Random isotopes in a harmonic dimerized chain: the zero-point energy

Atoms of mass 1 on the infinite dimerized chain (odd and even bonds alternate) have one displacement x each. A site has 1 odd bond and 1 even bond. A bond costs ½K(x_i − x_j)², with K = 1 (odd) and 3 (even). Independently, with probability 1/2, each atom has its mass multiplied by 1/9.
Bound the quantum ground-state energy per atom, e, with ħ = 1.

Bounds and ranges, including those in percent, are rounded outwards (lower ends down, upper ends up). Gaps and other percentages come from the printed bounds.

Let ξ = 1 or 9 be the factor on an atom's inverse mass, so that ξ_k = ⟨ξᵏ⟩ = 5, 41, 365, 3281, 29525. With D the force-constant matrix in mass-weighted coordinates, e = ½ tr √D per atom. This is 0.8772 to 0.8773 if every ξ = 1, and 2.6316 to 2.6319 if every ξ = 9. It is jointly concave in the ξ's and, as a trace norm, jointly convex in their square roots. By Jensen's inequality, the uniform crystal with ξ = 5 gives e ≤ 1.962, and that with ξ = 4 = ⟨√ξ⟩² gives e ≥ 1.754. The latter is also the energy of two pure domains, up to rounding.

At most μ₀ = 1 mode per atom can have ω > 0. The moments μ_k = tr Dᵏ per atom are sums over closed walks on the atoms. Staying has the weight 4/m, and stepping along a bond −K/m. Using one atom j times brings a factor ξ_j:
μ₁ = 4ξ₁ = 20
μ₂ = 16ξ₂ + 10ξ₁² = 906
μ₃ = 64ξ₃ + 120ξ₁ξ₂ = 47960
μ₄ = 256ξ₄ + 640ξ₁ξ₃ + 402ξ₂² + 36ξ₁²ξ₂ = 2720598
μ₅ = 1024ξ₅ + 3200ξ₁ξ₄ + 4840ξ₂ξ₃ + 360ξ₁²ξ₃ + 360ξ₁ξ₂² = 161471000

Now 2e sums ω over the modes, and μ_k sums ω²ᵏ. By Hölder's inequality, e ≤ ½√(μ₀μ₁) ≤ 2.2361 and e ≥ ½√(μ₁³/μ₂) ≥ 1.4857. Polynomials that are nonnegative for ω ≥ 0 and have no odd power beyond ω, summed over the modes, do better:
(ω − 2)²(ω − 7)²(ω² + 18ω + 95) = ω⁶ − 120ω⁴ + 6015ω² − 20412ω + 18620 ≥ 0, so 40824e ≤ 18620μ₀ + 6015μ₁ − 120μ₂ + μ₃, or e ≤ 1.9146.
ω(ω − 5)²(ω − 8)²(209ω³ + 5434ω² + 50441ω + 175760) = 209ω⁸ − 38802ω⁶ + 2673089ω⁴ − 102084800ω² + 281216000ω ≥ 0, so 562432000e ≥ 102084800μ₁ − 2673089μ₂ + 38802μ₃ − 209μ₄, or e ≥ 1.6219.

Such polynomials with n double roots need the moments up to μ_2n, and the best roots are Gauss nodes. The moments are exact, from an expansion in the fluctuations of ξ with the listed number of terms.
n | μ_2n/μ_(2n−1) | terms | e ≥ | e ≤ | gap/upper bound | seconds from n − 1 to n
2 | 56.7 | 48 | 1.628 | 1.905 | 15% | 0.002
3 | 61.3 | 128 | 1.720 | 1.844 | 6.7% | 0.003
4 | 63.6 | 312 | 1.737 | 1.824 | 4.8% | 0.003
5 | 64.7 | 712 | 1.752 | 1.811 | 3.3% | 0.005
6 | 65.4 | 1568 | 1.765 | 1.806 | 2.3% | 0.008
8 | 66.1 | 7072 | 1.7761 | 1.8005 | 1.4% | 0.03
10 | 66.6 | 30208 | 1.7803 | 1.7972 | 0.94% | 0.1
12 | 67.1 | 125312 | 1.7837 | 1.7954 | 0.65% | 0.5
14 | 67.5 | 511488 | 1.7861 | 1.7946 | 0.47% | 3
16 | 67.8 | 2068992 | 1.7872 | 1.7938 | 0.37% | 12
In all, 1.7872 ≤ e ≤ 1.7938.

The random mixture lies 1.8% to 2.3% above two pure domains, so zero-point motion strictly favours demixing. At other probabilities, with n = 15:
probability | μ₁ | μ₂ | e ≥ | e ≤ | excess over domains
0.1 | 7.2 | 176.4 | 1.0604 | 1.0675 | 0.7% to 1.5%
0.25 | 12 | 426 | 1.3373 | 1.3449 | 1.6% to 2.3%
0.75 | 28 | 1466 | 2.2183 | 2.2247 | 1.1% to 1.5%
0.9 | 32.8 | 1840.4 | 2.4678 | 2.4728 | 0.4% to 0.7%